Ground-state bootstrap of an anharmonic well in a magnetic field

A spinless particle of unit mass and charge moves in ℝ², with ħ = 1, in a uniform field B = 1 across the plane. H = ½(p − A)² + V, with A = ½B(−y, x) and
  V = −2x² + 0.5x⁴ − y² + y⁴ + 0.25xy².
Bound the ground energy E₀ on both sides.

Bounds, including those on V and trial energies, are rounded outwards (lower ones down, upper ones up). Widths, growth factors and percentages come from the printed numbers, and keep two significant digits.

Expanded,
  H = 0.5p_x² + 0.5p_y² − 0.5xp_y + 0.5yp_x + 0.5x⁴ + y⁴ + 0.25xy² − 1.875x² − 0.875y².
Means are averaged over the symmetry y → −y with complex conjugation. The equations of motion are
  i[H, x] = p_x + 0.5y
  i[H, y] = p_y − 0.5x
  i[H, p_x] = 0.5p_y − 2x³ − 0.25y² + 3.75x
  i[H, p_y] = −0.5p_x − 4y³ − 0.5xy + 1.75y
and stationarity gives
  O = y: ⟨p_y⟩ − 0.5⟨x⟩ = 0
  O = p_x: 0.5⟨p_y⟩ − 2⟨x³⟩ − 0.25⟨y²⟩ + 3.75⟨x⟩ = 0
  O = xy: ⟨xp_y⟩ + ⟨yp_x⟩ − 0.5⟨x²⟩ + 0.5⟨y²⟩ = 0
  O = xp_x: ⟨p_x²⟩ + 0.5⟨xp_y⟩ + 0.5⟨yp_x⟩ − 2⟨x⁴⟩ − 0.25⟨xy²⟩ + 3.75⟨x²⟩ = 0
  O = yp_y: ⟨p_y²⟩ − 0.5⟨xp_y⟩ − 0.5⟨yp_x⟩ − 4⟨y⁴⟩ − 0.5⟨xy²⟩ + 1.75⟨y²⟩ = 0
No operator lowers the ground energy, so ⟨O†[H, O]⟩ ≥ 0:
  O = x − iy: −⟨xp_y⟩ + ⟨yp_x⟩ + 0.5⟨x²⟩ + 0.5⟨y²⟩ + 1 ≥ 0
  O = p_x + ip_y: −0.5⟨p_x²⟩ − 0.5⟨p_y²⟩ + 2⟨x³p_y⟩ − 4⟨y³p_x⟩ − 0.5⟨xyp_x⟩ + 0.25⟨y²p_y⟩ − 3.75⟨xp_y⟩ + 1.75⟨yp_x⟩ + 3⟨x²⟩ + 6⟨y²⟩ + 0.25⟨x⟩ − 2.75 ≥ 0
  O = p_x − ip_y: 0.5⟨p_x²⟩ + 0.5⟨p_y²⟩ − 2⟨x³p_y⟩ + 4⟨y³p_x⟩ + 0.5⟨xyp_x⟩ − 0.25⟨y²p_y⟩ + 3.75⟨xp_y⟩ − 1.75⟨yp_x⟩ + 3⟨x²⟩ + 6⟨y²⟩ + 0.25⟨x⟩ − 2.75 ≥ 0
  O = p_x − ix: −⟨p_x²⟩ + 0.5⟨xp_y⟩ − 0.5⟨yp_x⟩ − 2⟨x⁴⟩ − 0.25⟨xy²⟩ + 6.75⟨x²⟩ − 1.375 ≥ 0
  O = p_y − iy: −⟨p_y²⟩ + 0.5⟨xp_y⟩ − 0.5⟨yp_x⟩ − 4⟨y⁴⟩ − 0.5⟨xy²⟩ + 7.75⟨y²⟩ + 0.25⟨x⟩ − 0.375 ≥ 0
Products of x and p are Weyl-ordered.

The lowest Landau level and V ≥ −2.46, which a sum of squares proves, give E₀ ≥ −1.96. With mixed moments, H equals −1.9 + v†Gv, where the positive pivots of G's Gaussian elimination show that it is a sum of squares:
  v = (p_y, ip_x, y², x², iy, x, 1), G = [0.5, −0.3897, 0, 0, −0.362, −0.25, 0; −0.3897, 0.5, 0.2962, −0.0721, 0.25, 0.2559, −0.0245; 0, 0.2962, 1, 0, −0.0506, 0.125, −0.58; 0, −0.0721, 0, 0.5, 0.0122, 0, −1.013; −0.362, 0.25, −0.0506, 0.0122, 0.285, 0.1709, 0.0044; −0.25, 0.2559, 0.125, 0, 0.1709, 0.151, −0.0721; 0, −0.0245, −0.58, −1.013, 0.0044, −0.0721, 2.5179], pivots ≈ 0.50, 0.20, 0.55, 0.45, 0.018, 0.0045, 0.13
So E₀ ≥ −1.9.

By themselves, squares O†O with O above weight 2 add nothing, since their leading terms can't cancel. They count in the rows that impose both ⟨O†O⟩ ≥ 0 and ⟨O†[H, O]⟩ ≥ 0. The weights are 1 for x and y and 2 for each momentum. The table has the least and greatest ⟨H⟩ that the constraints allow, for all O up to a weight, from exactly checked semidefinite duals. The width between them is relative to E₀ − min V ≈ 1.99.

constraints | free moments | lower | upper | width | seconds
squares only | 16 | −1.75 | none | — | 0.02
both, weight 2 | 13 | −1.75 | 0.33 | 1.0 | 0.05
both, weight 3 | 27 | −0.60 | 0.08 | 0.34 | 0.1
both, weight 4 | 43 | −0.4759 | −0.22 | 0.13 | 0.6
both, weight 5 | 70 | −0.47088 | −0.433 | 0.019 | 3
both, weight 6 | 99 | −0.4707624 | −0.47062 | 7.2×10⁻⁵ | 13
both, weight 7 | 143 | −0.47075943 | −0.47075892 | 2.6×10⁻⁷ | 67

A trial state with 46 oscillator states a mode gives E₀ ≤ −0.47075935. With constraints left out at weight 5, each bound's distance from the opposite end of the best interval, [−0.47075943, −0.47075935], grows by the factor in brackets:

restriction | lower | upper
momenta appear in no product | −0.68 (×1700) | 0.20 (×18)
no product of two momenta | −0.4746 (×32) | −0.25 (×5.8)
no O above weight 2 mixes variables | −0.485 (×120) | −0.24 (×6.1)
⟨O†[H, O]⟩ ≥ 0 only to weight 4, stationarity kept | −0.4759 (×43) | −0.22 (×6.6)
⟨O†O⟩ only to weight 4 | −0.4719 (×9.5) | −0.28 (×5.1)

With ⟨H⟩ at most the trial state's energy, the constraints bound other means, beside uncertified values.

mean of | certified at weight 5 | an optimum with squares only
L = xp_y − yp_x | [0.6172, 0.6229] | 0.46
x² + y² | [1.9482, 1.9530] | 2.58
x | [−1.013, −0.995] | −0.022
x² − y² | [1.1417, 1.1445] | 1.45
(x² + y²)² | [5.289, 5.309] | 6.66

The trial states (x + iy)ᵐ exp(−(x² + y²)/4v) have energies
  m = 0: 0.25/v − 2.75v + 4.5v² ≤ 0.230 at v = 0.45
  m = 1: 0.5/v − 0.5 − 5.5v + 13.5v² ≤ 0.658 at v = 0.35
At B = 0, weight 5 and a trial state put the ground energy in [−0.56784, −0.56770], so the diamagnetic shift is in [0.096940, 0.097081]. Keeping the zero-field state adds B²⟨x² + y²⟩/8 ≈ 0.237, which is 140% above the shift's upper bound. In other fields, at weight 5:

B | E₀ | ⟨xp_y − yp_x⟩
0.5 | [−0.542, −0.510] | [0.267, 0.306]
1.5 | [−0.370, −0.302] | [1.008, 1.082]
2 | [−0.25, −0.05] | [1.34, 1.56]